Onsager's lower bound for Tm¹⁶⁺

Tm¹⁶⁺ (iodine-like thulium) has 53 electrons and a fixed nucleus, with H = Σᵢ(−½∇ᵢ² − 69/rᵢ) + W (continuum, nonrelativistic, atomic units), where W sums 1/rᵢⱼ over 1378 pairs. Bound its lowest energy E by replacing W with a one-electron potential.

Bounds are rounded outwards (lower ones down, upper ones up). Gaps and percentages come from the printed numbers.

The Hartree–Fock determinant [Kr] 4d¹⁰ 4f⁷ ⁸S° gives E ≤ −12854. Its repulsion, 4150, is a spherical Hartree energy of 4408 less X = 258 for exchange and self-interaction. Dropping W leaves hydrogenic shells with 2, 8, 18 and 25 electrons, so E ≥ −69²(2/2 + 8/8 + 18/18 + 25/32) ≥ −18003.

Smear each electron into a unit cloud ∝ exp(−|x − xᵢ|²/s²). By Newton's theorem two clouds repel by at most 1/rᵢⱼ, and the 53 clouds minus any screening charge σ have positive Coulomb energy, a square that we drop. If σ is a sum of Gaussians with charges q and radii a,

W ≥ Σᵢu(rᵢ) − D,  u(r) = Σq erf(r/√(a² + s²))/r − 1/(√(2π)s),  D = ΣΣqq′/√(π(a² + a′²)).

The electrons are now independent, so E is at least the sum of the 53 lowest levels of −½∇² − 69/r + u, less D. One Gaussian, with q = 43.6, a = 0.2 and s = 0.06, makes u = 43.6 erf(r/√0.0436)/r − 1/(0.06√(2π)) and D = 43.6²/(0.2√(2π)) ≤ 3791.87. Sturm counts bound the levels from below, per electron: 1s² −2152.67, 2s² −380.95, 2p⁶ −376.92, 3s² −96.62, 3p⁶ −91.04, 3d¹⁰ −78.34, 4s² −42.70, 4p⁶ −40.18, 4d¹⁰ −35.03, 4f⁷ −27.53, so E ≥ −9721.13 − 3791.87 ≥ −13513.

Mean radii run from 0.022 to 0.57, so let each electron take, at each r, the allowed s that makes u largest. Each row refits the parameters (the first four rows start from the later ones), and its gap is measured from −12854.

Gaussians in σ | total charge | allowed widths | E ≥ | gap | gap/X | seconds
1 | 43.6 | 0.06 | −13513 | 659 | 2.55 | 0.8
4 | 52.62 | 0.051 | −13317 | 463 | 1.79 | 1
4 | 52.8 | 0.031, 0.098 | −13172 | 318 | 1.23 | 1
4 | 53.04 | 0.025, 0.057, 0.14 | −13133 | 279 | 1.08 | 1
1 | 42 | all | −13381 | 527 | 2.04 | 0.8
2 | 51 | all | −13126 | 272 | 1.05 | 0.9
3 | 52.6 | all | −13101 | 247 | 0.957 | 2
4 | 52.7 | all | −13099 | 245 | 0.950 | 3

Of the first row's gap, more Gaussians alone remove 30%, free widths alone 20%, and both 63%.

With the single width 0.051, (q, a) = (0.72, 0.05), (6.6, 0.072), (16.5, 0.16), (28.8, 0.46) gives D ≤ 4097.36 and, per electron, the lower bounds 1s² −2114.93, 2s² −362.79, 2p⁶ −354.07, 3s² −95.19, 3p⁶ −89.19, 3d¹⁰ −75.61, 4s² −34.11, 4p⁶ −31.52, 4d¹⁰ −26.31, 5s² −19.62, 4f⁵ −19.60, so E ≥ −9219.16 − 4097.36 ≥ −13317.

The last row's (q, a) = (1.7, 0.021), (6.1, 0.062), (16, 0.16), (28.9, 0.45) gives D ≤ 4337.29 (the unrounded sum of self-energies near 54.9, 239, 638, 740 and cross terms near 179, 190, 123, 642, 438, 1092). At a few radii, with one term for each Gaussian and the smeared electron's self-energy last, adding the terms as rounded:

r | best s | u(r) | screened charge 69 − ru
0.01 | 0.015 | 71 + 107 + 112 + 72 − 27 = 335 | 65.7
0.02 | 0.017 | 60 + 104 + 112 + 72 − 23 = 325 | 62.5
0.05 | 0.026 | 32.8 + 86.3 + 107.9 + 72.1 − 15.3 = 283.8 | 54.8
0.1 | 0.040 | 17.0 + 57.6 + 97.4 + 71.0 − 10.0 = 233.0 | 45.7
0.2 | 0.068 | 8.5 + 30.4 + 71.7 + 67.3 − 5.9 = 172.0 | 34.6
0.5 | 0.15 | 3.40 + 12.20 + 31.96 + 49.94 − 2.66 = 94.84 | 21.6
1 | 0.36 | 1.70 + 6.10 + 15.99 + 28.49 − 1.11 = 51.17 | 17.8

Its lowest levels, beside those of the bare nucleus:

subshell | electrons | −69²/2n² | level ≥ | running sum
1s | 2 | −2381 | −2059.68 | −4119.36
2s | 2 | −595 | −348.84 | −4817.04
2p | 6 | −595 | −335.21 | −6828.30
3s | 2 | −265 | −90.35 | −7009.00
3p | 6 | −265 | −83.92 | −7512.52
3d | 10 | −265 | −71.62 | −8228.72
4s | 2 | −149 | −29.00 | −8286.72
4p | 6 | −149 | −26.29 | −8444.46
4d | 10 | −149 | −21.29 | −8657.36
4f | 7 | −149 | −14.78 | −8760.82

So E ≥ −8760.82 − 4337.29 ≥ −13099, and the gap of 245 is 1.9% of the upper bound's size and 5.9% of the repulsion. Deleting each Gaussian in turn, without refitting, costs 53, 308, 856 and 834.

Evaluating each step in the determinant splits the gap (uncertified):

source | first row | last row
smearing | 274 | 106
square: clouds about their mean | 188 | 135
square: that mean minus σ | 169 | 1
the rest: orbital relaxation, mesh and rounding | 28 | 3

The hole energy, u minus the potential of σ, stands in for exchange. Per electron:

orbital | ⟨r⟩ | s there | exchange | hole energy | ratio
1s | 0.022 | 0.017 | −24.1 | −36.8 | 1.5
2s | 0.093 | 0.038 | −9.80 | −17.1 | 1.7
2p | 0.079 | 0.034 | −9.72 | −19.0 | 2.0
3s | 0.24 | 0.079 | −4.78 | −8.71 | 1.8
3p | 0.23 | 0.076 | −4.64 | −9.14 | 2.0
3d | 0.20 | 0.068 | −4.46 | −9.60 | 2.2
4s | 0.52 | 0.16 | −2.38 | −4.38 | 1.8
4p | 0.53 | 0.16 | −2.23 | −4.37 | 2.0
4d | 0.55 | 0.17 | −1.93 | −4.22 | 2.2
4f | 0.57 | 0.17 | −1.74 | −3.86 | 2.2

Summed over the determinant's electrons, hole energies overshoot exchange by 25, 70, 86 and 55 in shells n = 1, 2, 3 and 4. The gap is 18 times the 4f orbital's binding energy, 13.9, far too coarse for ionization energies.